Temple's bound for an excited level of LiH₃⁵⁺ as a fork

Nucleus 1 (charge 1) is at (0,0,0); nuclei 2,3 (charge 1) are at height z = 0.96, 0.4 from the z axis, at azimuths 0° and 180°; nucleus 4 (charge 3) is at (0,0,−0.8). They are held fixed. An electron in ℝ³, at distances r₁, …, r₄ from them, has H = −½Δ − 1/r₁ − 1/r₂ − 1/r₃ − 3/r₄ in atomic units. We enclose the lowest level E that transforms like x under C₂v, about the centroid, from a trial function's mean ⟨H⟩ and variance σ².

Bounds are rounded outwards (lower ones down, upper ones up), and gaps come from the printed numbers. Each basis's ⟨H⟩ and Eckart's numerator are rounded up, and ρ and Eckart's denominator down.

The point group C₂v makes the sites within {2,3} equivalent. The distances, which the sums use unrounded, are
site | to 1 | to 2 | to 3 | to 4 | others' charge/distance, summed
1 | 0 | 1.04 | 1.04 | 0.8 | 5.67
2 | 1.04 | 0 | 0.8 | 1.80 | 3.87
4 | 0.8 | 1.80 | 1.80 | 0 | 2.36

All trial functions below have E's symmetry. If ρ is at most the next level of that symmetry, then ⟨(H−E)(H−ρ)⟩ ≥ 0, so E ≥ ⟨H⟩ − σ²/(ρ − ⟨H⟩) once ⟨H⟩ < ρ. Birman–Schwinger with N Sturmian shells on each of the 4 sites and a bounded tail certifies these floors under the first three such levels:
N | lowest | second | third | time
2 | −3.47 | −3.06 | −2.29 | 20 ms
4 | −3.08 | −2.21 | −1.59 | 20 ms
6 | −3.05 | −2.14 | −1.55 | 30 ms
8 | −3.05 | −2.12 | −1.55 | 80 ms
12 | −3.05 | −2.12 | −1.54 | 0.6 s
15 | −3.041 | −2.113 | −1.538 | 3.0 s
So take ρ = −2.12.

As a first trial function u, add up
10e^(−0.4rᵢ²) + 5e^(−2rᵢ²) + e^(−12rᵢ²) for i = 2, and its negative for i = 3.
With T = −½Δ and V = T − H, normalized u has ⟨T⟩ = 1.369, ⟨V⟩ = 3.849, ‖Tu‖² = 4.025, 2⟨Tu,Vu⟩ = 14.715 and ⟨V²⟩ = 17.505. So ⟨H⟩ is in [−2.480, −2.479] and σ² = ‖Hu‖² − ⟨H⟩² ≈ 4.025 − 14.715 + 17.505 − 6.148, from unrounded integrals, is at most 0.667, which gives E ≥ −2.480 − 0.667/0.359 ≥ −4.34.

Now give each site Gaussians with exponents 0.04×2.5ʲ, j = 0–32 for s, 0–16 for p, 0–7 for d and 2–5 for f, and keep their combinations of that symmetry; the interval integrals take 4.7 s. Temple uses the Ritz vector, and Lehmann's bound is Temple's maximized over the basis, which grows in j or in angular momentum, whichever gives the smaller σ². The split is the percentage of σ² within 0.06 of a site, from 0.06 to 0.6, and beyond 0.6 (uncertified).
basis | size | ⟨H⟩ | σ² ≤ | split | Temple | Lehmann | its gap/(−E)
s, j≤4 | 5 | −2.483 | 0.751 | 19/39/42 | −4.56 | −4.37 | 62%
sp, j≤4 | 25 | −3.021 | 0.361 | 15/70/15 | −3.43 | −3.35 | 11%
sp, j≤7 | 40 | −3.0385 | 0.0717 | 62/28/10 | −3.117 | −3.081 | 1.4%
sp, j≤11 | 60 | −3.0386 | 0.0263 | 32/41/27 | −3.068 | −3.063 | 0.80%
spd, j≤11 | 100 | −3.04009 | 0.00935 | 90/6/4 | −3.0503 | −3.0437 | 0.12%
spd, j≤16 | 125 | −3.04009 | 0.00182 | 51/26/23 | −3.0421 | −3.0417 | 0.053%
spdf, j≤16 | 157 | −3.040133 | 0.00101 | 87/6/7 | −3.04124 | −3.04101 | 0.029%
spdf, j≤21 | 162 | −3.040133 | 0.000229 | 41/28/31 | −3.04039 | −3.04035 | 0.0071%
spdf, j≤26 | 167 | −3.040133 | 0.000149 | 9/43/48 | −3.04030 | −3.04027 | 0.0045%
spdf, j≤32 | 173 | −3.040133 | 0.000141 | 4/45/51 | −3.04029 | −3.04026 | 0.0042%
In the last row Temple's bound is 0.000141/0.920 ≈ 0.00015 under ⟨H⟩, and beats the Sturmian floor −3.041.

Raising the top exponent from 954 to 93132 divides σ² by 5.1 and lifts Temple's bound by 0.0082, while the unrounded ⟨H⟩ moves by 3×10⁻⁷. In the row spd, j≤11, Lehmann's vector cuts Temple's error, measured from −3.040133, 2.9-fold although only 83% of it is the wanted state; 17% is the last row's second Ritz state, at −2.11.

Leaving out some of the 173 functions moves the two unrounded bounds as follows:
left out | ⟨H⟩ rises by | Lehmann falls by
j>11 | 3.4×10⁻⁷ | 0.0027
exponents up to 0.1 | 3.7×10⁻⁶ | 1.3×10⁻⁵
p | 0.0073 | 0.046
d | 0.00024 | 0.0047
f | 4.1×10⁻⁵ | 0.00061
those on {1} | 0.00075 | 0.021
those on {2,3} | 0.0043 | 0.0070
those on {4} | 0.0074 | 0.018

The second level's floor from N = 2, −3.06, is under E itself and can't serve as ρ. With ρ = −2.21 from N = 4, Temple's last gap would be 0.00017 in place of 0.00015. Lehmann's method with two levels under ρ = −1.54 gives E ≥ −3.04021. Its floor for the second level of this symmetry, with the second Ritz value, puts that level in [−2.11125, −2.11114], which is [0.92888, 0.92907] above E. By Eckart's inequality, at most (⟨H⟩ − E)/(ρ − E) ≤ 7.7×10⁻⁵/0.920 ≤ 8.4×10⁻⁵ of the last Ritz vector's squared norm lies outside the true state. Altogether −3.04021 ≤ E ≤ −3.040133.